Casimir inequalities for a spin-(½, 3/2) Heisenberg strip with two sites and one square per cell

Each cell n ∈ ℤ has spins aₙ and bₙ of lengths ½ and 3/2 (ħ = 1), and

H = Σₙ [aₙ·bₙ + bₙ·aₙ₊₂ + aₙ·aₙ₊₁].

Bound the ground-state energy per cell, e, in exact rationals by adding angular momenta.

Bounds and percentage ranges are rounded outwards (lower ends down, upper ends up), but a fraction's decimal after ≈ is rounded to the nearest. The gap and percentages come from the printed bounds.

Averaged over n, let x = ⟨aₙ·bₙ + bₙ·aₙ₊₂⟩/2 and y = ⟨aₙ·aₙ₊₁⟩, so that e = 2x + y. A block here is two groups of spins, with one coupling inside each and one between them. The pairs in a group of total length A add up to [A(A + 1) − Σs(s + 1)]/2, and groups of lengths A ≥ B have a scalar product in [−B(A + 1), AB]. A block's lowest level, averaged over its images under the lattice's symmetries, is a linear inequality on the means, and a linear program combines these.

Single bonds give x ≥ −5/4 and y ≥ −3/4, so e ≥ −5/2 − 3/4 = −13/4 = −3.25.

Blocks of three spins:
- a₃·(b₁ + b₃) ≥ −½×(3 + 1), so x ≥ −1 (the last optimum had −5/4).
- a₁·(b₁ + a₂) ≥ −½×(2 + 1), so x + y ≥ −3/2 (was −2).
Then e = x + (x + y) ≥ −1 − 3/2 = −5/2 = −2.5. An optimal point is x = −1, y = −1/2.

Blocks of four spins:
- a₃·(b₁ + a₂ + b₃) ≥ −½×(7/2 + 1), so 2x + y ≥ −9/4 (was −5/2).
Then e = (2x + y) ≥ −9/4 = −2.25. An optimal point is x = −11/12, y = −5/12. Such blocks of five or six gain nothing in x and y alone.

All two-group blocks of up to six among seven consecutive spins (ordered a₁, b₁, a₂, …), with 10 unknowns, stay at −9/4.

From above, take products of blocks in which two groups at full length are coupled to their least total spin. The projection theorem gives the moments, and a bond between blocks has their product. Periods of 1, 2, 3 and 4 cells were searched.
- Single spins, repeated every two cells: point a₁, b₂ up and b₁, a₂ down. Then x = −3/4 and y = −1/4, so e ≤ −7/4 = −1.75.
- Pairs: nothing lower was found.
- Up to five spins, repeated every four cells: couple b₁ + a₂ + b₃ (spin 7/2) with a₃ to total spin 3, pointing down, so that, for example, ⟨a₂·a₃⟩ = −9/28, ⟨b₁·a₃⟩ = −27/28, ⟨aᶻ₂⟩ = −27/56, ⟨bᶻ₁⟩ = −81/56 and ⟨aᶻ₃⟩ = 3/8; couple b₂ + b₄ + a₅ (spin 7/2) with a₄ to total spin 3, pointing up, so that, for example, ⟨b₂·a₄⟩ = −27/28, ⟨a₄·a₅⟩ = −9/28, ⟨bᶻ₂⟩ = 81/56, ⟨aᶻ₅⟩ = 27/56 and ⟨aᶻ₄⟩ = −3/8. Then x = (−4×2187/3136 − 4×27/28)/8 = −5211/6272 and y = (−729/3136 − 2×9/28 − 9/64)/4 = −1593/6272, so e ≤ −12015/6272 ≈ −1.9157.

Numerically, weighted clusters of 9 spins certify e ≥ −2.211 (1 s for the best cluster tried), and a matrix-product state of bond dimension 32 certifies e ≤ −2.161 (1 s). The gap between the rational bounds −9/4 and −12015/6272 is 0.334, about 15% of |e| ≈ 2.161. By the numerical bounds, the rational lower bound's own error is 11 to 27% of that gap.

The matrix-product state has x = −0.960 and y = −0.241 (uncertified).

With coupling J on the y bonds, e = 2x + Jy. Other blocks then matter too:
- a₃·(b₁ + a₂ + b₃ + a₄) ≥ −½×(4 + 1), so x + y ≥ −5/4.
- a₂·(a₁ + a₃) ≥ −½×(1 + 1), so y ≥ −1/2.

J | optimal x, y | e ≥
0 to 2 | −1, −1/4 | −2 − (1/4)J
2 to 4 | −3/4, −1/2 | −3/2 − (1/2)J